A Delsarte–Yudin test of an eigenspace embedding of the Brouwer–Haemers graph with all antipodes as a ground state of 1/r⁶ on S¹⁹

N = 162 classical particles lie on the unit sphere in ℝ²⁰, and r is the chord between two. The energy E sums 1/r⁶ over all 13041 pairs, and E₀ is its minimum. The candidate is the vertices of the Brouwer–Haemers graph, which is distance-regular with intersection array {20, 18; 1, 6}, projected on the eigenspace −7 of its adjacency matrix and normalized, together with their negatives.

Bounds are rounded outwards (lower ones down, upper ones up). Unlike other decimals, differences from a bound (also as percentages) use its printed value.

A vertex has 20, 60 others at graph distances 1, 2. The eigenvalue equation for the inner products t_i at distance i reads 20t₁ = −7, 1 + t₁ + 18t₂ = −7t₁, so they are −7/20, 1/10. Their squares sum to 81/20 over all vertices, which confirms the dimension 81/(81/20) = 20. The negatives repeat each count with the opposite sign.

With t = x·y = 1 − r²/2, a pair has f(t) = 1/(2 − 2t)³. The zonal polynomials of S¹⁹ are P₁ = t, P₂ = (20t² − 1)/19, P₃ = (22t³ − 3t)/19, P₄ = (176t⁴ − 44t² + 1)/133, … Decimals are calculated from unrounded values, and then rounded.
t | partners n | f | P₂ | P₃ | P₄
−1 | 1 | 1/64 | 1 | −1 | 1
−7/20 | 20 | 1000/19683 | 29/380 | 427/76000 | −0.013150
−1/10 | 60 | 125/1331 | −4/95 | 139/9500 | 19/4375
1/10 | 60 | 125/729 | −4/95 | −139/9500 | 19/4375
7/20 | 20 | 1000/2197 | 29/380 | −427/76000 | −0.013150
So E/N = ½ Σ n f = 13.029. The candidate's structure factors S_k = 1 + Σ n P_k are S₁ = 0, S₂ = 0, S₃ = 0, S₄ = 9477/4750, so it's a 3-design. Any configuration's S_k are sums of squares, and for h = Σ c_k P_k,
2E/N = 162c₀ − h(1) + Σ n (f − h) + Σ_(k≥1) c_k S_k.
A bound needs h ≤ f and c₁, c₂, … ≥ 0.

In an ideal 3-design, the 161 partners would have Σt = −1, Σt² = 71/10, Σt³ = −1. Gauss quadrature puts them at the roots of 1410t² + 190t − 61, that is at −0.286, 0.1513, with weights 57.98, 103.02. Let h touch f nearby. The divided differences of f at −2/7, −2/7, 1/7, 1/7 are
order 0: 343/5832, 343/5832, 343/1728, 343/1728
order 1: 2401/17496, 45619/139968, 2401/3456
order 2: 184877/419904, 722701/839808
order 3: 823543/839808
Newton's products expand as
t + 2/7 = 2/7 + P₁
(t + 2/7)² = 129/980 + (4/7) P₁ + (19/20) P₂
(t + 2/7)²(t − 1/7) = 67/6860 + (3/22) P₁ + (57/140) P₂ + (19/22) P₃
So h = 0.165556 + 0.522545 P₁ + 0.817527 P₂ + 0.84691 P₃. The slack f − h = (2401/839808)(t + 2/7)²(t − 1/7)²(519 − 826t + 343t²)/(1 − t)³ is nonnegative on [−1, 1). Hence E₀/N ≥ (162c₀ − h(1))/2 ≈ (162 × 0.165556 − 1715/729)/2, and
12.233 ≤ E₀/N ≤ 13.029.

These bounds differ by 0.796, which is 43% of the 1.83 saved over random positions. Of the slack, 25.3% comes from t = −1, 1.2% from t = −7/20, 10.0% from t = −1/10, 1.8% from t = 1/10 and 61.7% from t = 7/20. The candidate is not a ground state: numerical descent reaches a verified E/N ≤ 12.361, which is below the candidate's E/N by 0.668, or 84% of the gap. So 12.233 ≤ E₀/N ≤ 12.361.

Lower degrees give 9.8 (degree 1, contacts at −0.006) and 10.8 (degree 2, contacts at −1, 0.038).